Weighted clusters for the SU(3) Heisenberg model on the frustrated bilayer kagome lattice, J = (1, 0.6, 0.2)

SU(3) spins, each with three colours, sit on the infinite frustrated bilayer kagome lattice. Its 2D cell has six sites (A1 to A6), and A3(−1,1) is A3 shifted by (−1,1) cells. Each cell's 27 bonds form three symmetry classes:
class 1, J₁ = 1: A1–A3, A1–A3(−1,1), A1–A5, A1–A5(0,1), A2–A4, A2–A4(1,−1), A2–A6, A2–A6(1,0), A3–A5, A3–A5(1,0), A4–A6, A4–A6(0,1) (in a layer, making separate nets)
class 2, J₂ = 0.6: A1–A4, A2–A3, A5–A6 (rungs, making dimers)
class 3, J₃ = 0.2: A1–A2, A1–A2(−1,1), A1–A6, A1–A6(0,1), A2–A5, A2–A5(1,0), A3–A4, A3–A4(1,−1), A3–A6, A3–A6(1,0), A4–A5, A4–A5(0,1) (diagonals between the layers, making a connected net)
H = Σ J Pᵢⱼ counts each bond once. Pᵢⱼ swaps two sites' colours. Bound the ground-state energy per site, e.

Bounds are rounded outwards (lower ones down, upper ones up). Gaps and percentages come from the printed numbers.

Let p₁, p₂, p₃ be the means of ⟨P⟩ over each class. Then e = 2p₁ + 0.3 p₂ + 0.4 p₃. The contents of Young diagrams with at most three rows show 4p₁ ≥ −2 on a four-arm star (A1, A3, A5, A5(0,1), A3(−1,1)), 4p₁ + p₂ ≥ −2 on a five-arm star (A1, A3, A4, A5, A5(0,1), A3(−1,1)) and 4p₁ + 4p₃ ≥ −2 on an eight-arm star. Multiplying by 0.1, 0.3 and 0.1 and summing gives e ≥ −1.0000.

Any state bounds e from above. These repeat a unit along the given cell vectors, perhaps with commuting or disjoint gates on top, so that interval arithmetic can evaluate them on the infinite lattice.
optimized unit | repeated by | e ≤
six unentangled spins | (1,0) (0,1) | 0.2 + 10⁻⁶
two 9-site and one 6-site cluster | (2,0) (0,2) | −0.4762
two 9-site clusters joined by five 3-site gates | (1,1) (1,−2) | −0.4891

For Anderson's cluster bound, spread one cell's total couplings, 12 for p₁, 1.8 for p₂ and 2.4 for p₃, over the matching terms in a cluster, to make an operator W. Averaged over its symmetry copies, ⟨W⟩ = 6e in the ground state, so e ≥ λ/6 for its lowest eigenvalue λ. The weights can be tuned, and other terms added with weights that cancel over equivalent places, since neither changes that average. These are five of 38 clusters tried with tuned weights, each the best trade-off of bound and simplicity in its size range, except II, picked as a weaker contrast:
I, a triangle with two of its eleven neighbours: A1, A2, A4, A6, A6(0,1)
II, a 6-site simplex: A1, A2, A3, A4, A5, A6
III, a triangle with four of its eleven neighbours: A1, A2, A4, A6, A3, A6(0,1), A2(−1,1)
IV, a 5-site simplex with four of its 13 neighbours: A1, A2, A4, A5, A6, A2(−1,0), A2(−1,1), A4(0,−1), A6(0,1)
V, a 5-site simplex with six of its 13 neighbours: A1, A2, A4, A5, A6, A2(−1,0), A2(−1,1), A4(0,−1), A6(0,1), A6(1,0), A4(1,−1)

The table has certified lower bounds on e, with the number of free weights in brackets. The gap is from a row's best bound to the best trial state's energy, relative to 1.3891, that state's depth below the infinite-temperature energy 0.9.
cluster | sites | bonds by class | equal weights | tuned weights | added pair terms | added three-site terms | gap | seconds
I | 5 | 4+1+3 | −1.4514 | −1.1594 (5) | none free | −1.1517 (7) | 48% | 0.2
II | 6 | 6+3+6 | −1.7695 | none free | none free | none free | 92% | 0.1
III | 7 | 7+2+6 | −1.2806 | −0.8417 (12) | −0.8417 (14) | −0.8061 (34) | 23% | 0.7
IV | 9 | 10+2+8 | −1.1997 | −0.7948 (8) | −0.7902 (10) | −0.7851 (26) | 21% | 2
V | 11 | 13+2+8 | −1.2558 | −0.7830 (10) | −0.7823 (20) | not run | 21% | 21
On V, tuned weights close 62% of the gap from −1.2558 and added pair terms 0.091%. The 5 sites of I beat the 6 of II by 0.6178.

Number the sites of V from 1 to 11. Each row's terms share its weight evenly.
for | terms | equal weight | mean in a ground state of that W | tuned weight
p₁ | 1–4 | 12/13 | −0.966 | 0.113
p₁ | 2–3, 2–5 | 24/13 | 0.048 | 3.514
p₁ | 2–10, 2–11 | 24/13 | −0.923 | 1.005
p₁ | 3–5 | 12/13 | 0.084 | 2.638
p₁ | 3–7, 5–6 | 24/13 | −0.867 | 2.478
p₁ | 3–9, 5–8 | 24/13 | −0.867 | 2.478
p₁ | 6–8, 7–9 | 24/13 | −1.000 | −0.145
p₁ | 10–11 | 12/13 | −1.000 | −0.081
p₂ | 1–3, 4–5 | 1.8 | −0.011 | 1.8
p₃ | 1–2, 2–4 | 0.6 | 0.300 | 0.926
p₃ | 1–5, 3–4 | 0.6 | 0.273 | 1.352
p₃ | 1–7, 4–6 | 0.6 | 0.452 | 0.061
p₃ | 1–9, 4–8 | 0.6 | 0.452 | 0.061
Equal weights let p₁ be −1.000 on 10–11 but 0.084 on the equivalent 3–5. Tuning gives these two terms the weights −0.081 and 2.6, and both means become −0.462 in a mixture of the tuned W's lowest states. For the Young diagrams [5,3,3], [4,4,3], [5,4,2], [6,3,2], [5,5,1], W's lowest levels are −4.6978, −4.6977, −4.6973, −4.6612, −4.5354, and no other sector goes below the least of them. With these rounded weights, interval Cholesky factorization proves W ≥ −4.6979, so e ≥ −0.7830.

That optimum still tells apart operators that the lattice makes equivalent. Added terms equalize the set below, the best of up to four tried, using two of the ten further free weights.
added terms | mean beforehand | weight
P on 6–9, 7–8 | 0.071 | −0.0245
P on 6–11, 7–10 | 0.205 | 0.0122
P on 8–10, 9–11 | 0.205 | 0.0123
The 13 earlier weights are now 0.1106, 3.5413, 0.9937, 2.6043, 2.4862, 2.4861, −0.1218, −0.1004, 1.8, 0.9078, 1.3509, 0.0707, 0.0706. With this rounding, W ≥ −4.6964, so e ≥ −0.7828, a gain of 0.0002. The table's −0.7823 comes from a separate certificate, with all 20 free weights tuned to seven decimals.

The best lower bound is the table's entry for V with added pair terms, whose certificate isn't printed. So −0.7823 ≤ e ≤ −0.4891, which is 0.6891 to 0.9823 below the unentangled state's 0.2.
uncertified mean | optimum of cluster V | best trial state | difference × coefficient in e
p₁ | −0.4638 | −0.3587 | 0.2102
p₂ | 0.0742 | 0.3076 | 0.0700
p₃ | 0.3080 | 0.3398 | 0.0127
The last column adds up to 0.2929, which differs from cluster V's gap of 0.2932 owing to rounding.

Retuning cluster IV, without added terms, at other values of J₃ gives these bounds, beside its uncertified means:
J₃ | e ≥ | p₁ | p₂ | p₃
−0.4 | −1.3617 | −0.45 | −0.08 | 0.54
−0.2 | −1.1502 | −0.46 | −0.07 | 0.52
0 | −0.9503 | −0.47 | −0.04 | 0.48
0.4 | −0.8150 | −0.42 | 0.73 | −0.23
0.6 | −0.9305 | −0.40 | 0.92 | −0.33
1 | −1.2169 | −0.38 | 1.00 | −0.38
Used as a trial state at another J₃, the original ground state has energy e + (2p₃)(J₃ − 0.2), which can't be below that row's bound. Since e ≤ −0.4891, J₃ = 1 gives p₃ ≥ (−1.2169 + 0.4891)/1.6 ≥ −0.455 and J₃ = −0.4 gives p₃ ≤ (−1.3617 + 0.4891)/(−1.2) ≤ 0.728.